Delsarte–Yudin and Cohn–Woo three-point bounds for 17 particles on the sphere S⁹ with the Riesz repulsion 1/r⁶

N = 17 classical particles lie on the unit sphere in ℝ¹⁰, and r is the chord between two. The energy E sums 1/r⁶ over all 136 pairs, and E₀ is its minimum.

Bounds are rounded outwards (lower ones down, upper ones up). The percentages that pairs and triples leave or close come from the printed bounds.

With t = x·y = 1 − r²/2, a pair has f(t) = 1/(2 − 2t)³. The zonal polynomials of S⁹ are P₁ = t, P₂ = (10t² − 1)/9, P₃ = (4t³ − t)/3, P₄ = (56t⁴ − 24t² + 1)/33, … By the addition theorem, each structure factor S_k = 1 + (2/17) Σ_pairs P_k(t) is a sum of squares. For h = Σ c_k P_k,
E = 144.5 c₀ − 8.5 h(1) + Σ_pairs (f − h) + 8.5 Σ_(k≥1) c_k S_k,
so E₀ ≥ 144.5 c₀ − 8.5 h(1) if h ≤ f and c₁, c₂, … ≥ 0.

Where should h touch f? The uniform moments are ⟨t^j⟩ = 0, 1/10, 0, … If S₁ to S_m vanished, a particle's 16 partners would have Σ t^j = 17⟨t^j⟩ − 1 = −1, 7/10, −1, … up to j = m. Rule m, the Gauss or Radau quadrature for these sums, puts w partners at each root t of a polynomial. As f's derivatives are nonnegative, its Hermite interpolant there is an h ≤ f. Each has c_k ≥ 0, and proves E₀ ≥ 8.5 Σ w f. The last column is the rule's own 1 + Σ w P_(m+1)(t), which no real configuration can make negative. All entries are calculated from the unrounded t and w.
m | polynomial | t (w) | f(t) | lower bound | S_(m+1)
1 | 16t + 1 | −1/16 (16) | 0.1042 | 14.17 | −0.71
2 | (t + 1)(50t + 1) | −1 (0.69), −0.020 (15.31) | 0.01563, 0.1178 | 15.416 | 0.41
At m = 3, 20t² + 30t + 1 has a root outside (−1, 1). Rule 2 has S₄ = 2.2, S₅ = 0.26, S₆ = 1.5, S₇ = 0.33, S₈ = 1.8, and nothing negative up to k = 14, so by duality those degrees add nothing.

For an explicit h of degree 2, round the nodes to −1, 0, 0 (doubled where h is tangent). Calculated unrounded and shown to 5 decimals, f's divided differences are
order 0: 0.01563, 0.125, 0.125
order 1: 0.10938, 0.375
order 2: 0.26563
h = 0.01563 + 0.10938(t + 1) + 0.26563(t + 1)t
= 0.125 + 0.375t + 0.26563t²
= 0.15156 + 0.375 P₁ + 0.23906 P₂.
Here f − h = (t + 1)t² f⁽³⁾(ξ)/6 ≥ 0, h(1) = 0.7656 and E₀ ≥ 15.39.

Could real particles follow rule 2? Call its shells A, B. The polynomials ℓ_a = Σ ℓ_ak P_k that are 1 on shell a and 0 on the others are −0.0204 − 1.0204 P₁, 1.0204 + 1.0204 P₁. Sums of their products would be uniform averages, so a pair in shell c, at t, would carry 17 Σ ℓ_ak ℓ_bk P_k(t)/n_k − ℓ_a(1)δ_bc − ℓ_b(1)δ_ac triangles with the other sides a and b, where n_k = 1, 10 counts harmonics. The table uses the unrounded t and ℓ.
ab on c | Gram determinant | count
AA on A | −4 | 0.319
AB on A | −1.04 | −0.625
BB on A | −0.002 | 15.931
AA on B | −1.04 | −0.028
AB on B | −0.002 | 0.722
BB on B | 0.999 | 13.584
The count is negative for AB on A and AA on B. The count is positive, although a negative determinant forbids the triangle, for AA on A, BB on A and AB on B.

For three distinct particles x, y, z let u = x·y, v = x·z, p = y·z − uv and q = (1 − u²)(1 − v²). The zonal polynomials of the azimuths about x become Q₀ = 1, Q₁ = p, Q₂ = (9p² − q)/8, Q₃ = (11p³ − 3pq)/8, Q₄ = (143p⁴ − 66p²q + 3q²)/80, Q₅ = (39p⁵ − 26p³q + 3pq²)/16, … Averaged over triples, M_k[i, j] = 15⟨u^i v^j Q_k⟩ + ⟨u^(i+j) (1 − u²)^k⟩ is positive semidefinite, by the same addition theorem, and the Gram determinant requires q ≥ p². A semidefinite program adds this up to total degree D, and interval arithmetic verifies its bound.
D | moments | nearest shells t (w) with w > 0.06, uncertified | lower bound | seconds
4 | 10 | −1 (0.7), −0.28 (0.3), −0.02 (15) | 15.484 | 0.2
6 | 22 | −0.96 (0.8), −0.06 (4.3), 0.0003 (10.9) | 15.554 | 0.3
8 | 40 | −1 (0.1), −0.95 (0.7), −0.46 (0.2), −0.01 (15) | 15.627 | 0.5
10 | 66 | −1 (0.3), −0.95 (0.5), −0.11 (2.6), 0.003 (12.6) | 15.6512 | 2.3
12 | 101 | −1 (0.2), −0.96 (0.6), −0.15 (1.4), −0.02 (6.4), 0.01 (7.4) | 15.6519 | 2.4
14 | 146 | −1 (0.2), −0.97 (0.6), −0.13 (2.2), 0.0005 (12.9), 0.05 (0.2) | 15.6523 | 9.3

The best of 1000 numerical descents has, numerically, 2 kinds of site (14 + 3). Its pairs lie at t = −0.979 (×7), −0.082 (×3), −0.054 (×42), 0.010 (×84), where f = 0.01612, 0.09864, 0.1069, 0.1290 (at the unrounded t). Its verified energy gives 15.6523 ≤ E₀ ≤ 15.7293. Pairs alone leave 2.0% of the upper bound. Triples close 21.7% of that at D = 4, 44.0% at D = 6, 67.3% at D = 8, 75.1% at D = 10, 75.3% at D = 12 and 75.4% at D = 14, leaving 0.49%.

At D = 8 the gain over pairs (uncertified) falls to 15% without M₁ and 22% without M₂. It stays above 95% without any one of q ≥ p², M₀, M₃ and M₄. At D = 14, S₁ to S₄ are 0.0073, 0.045, 0.41, 2.1 in the relaxed optimum and 0.0015, 0.12, 0.30, 2.2 in the trial. On the trial, the certificate's slack comes from M₂ (87%), M₁ (6%), M₀ (6%) and smaller terms (1%). No pair's slack can exceed the gap, so interval bounds on it show that a ground state has every r in [0.67, 0.75] or [1.01, 2].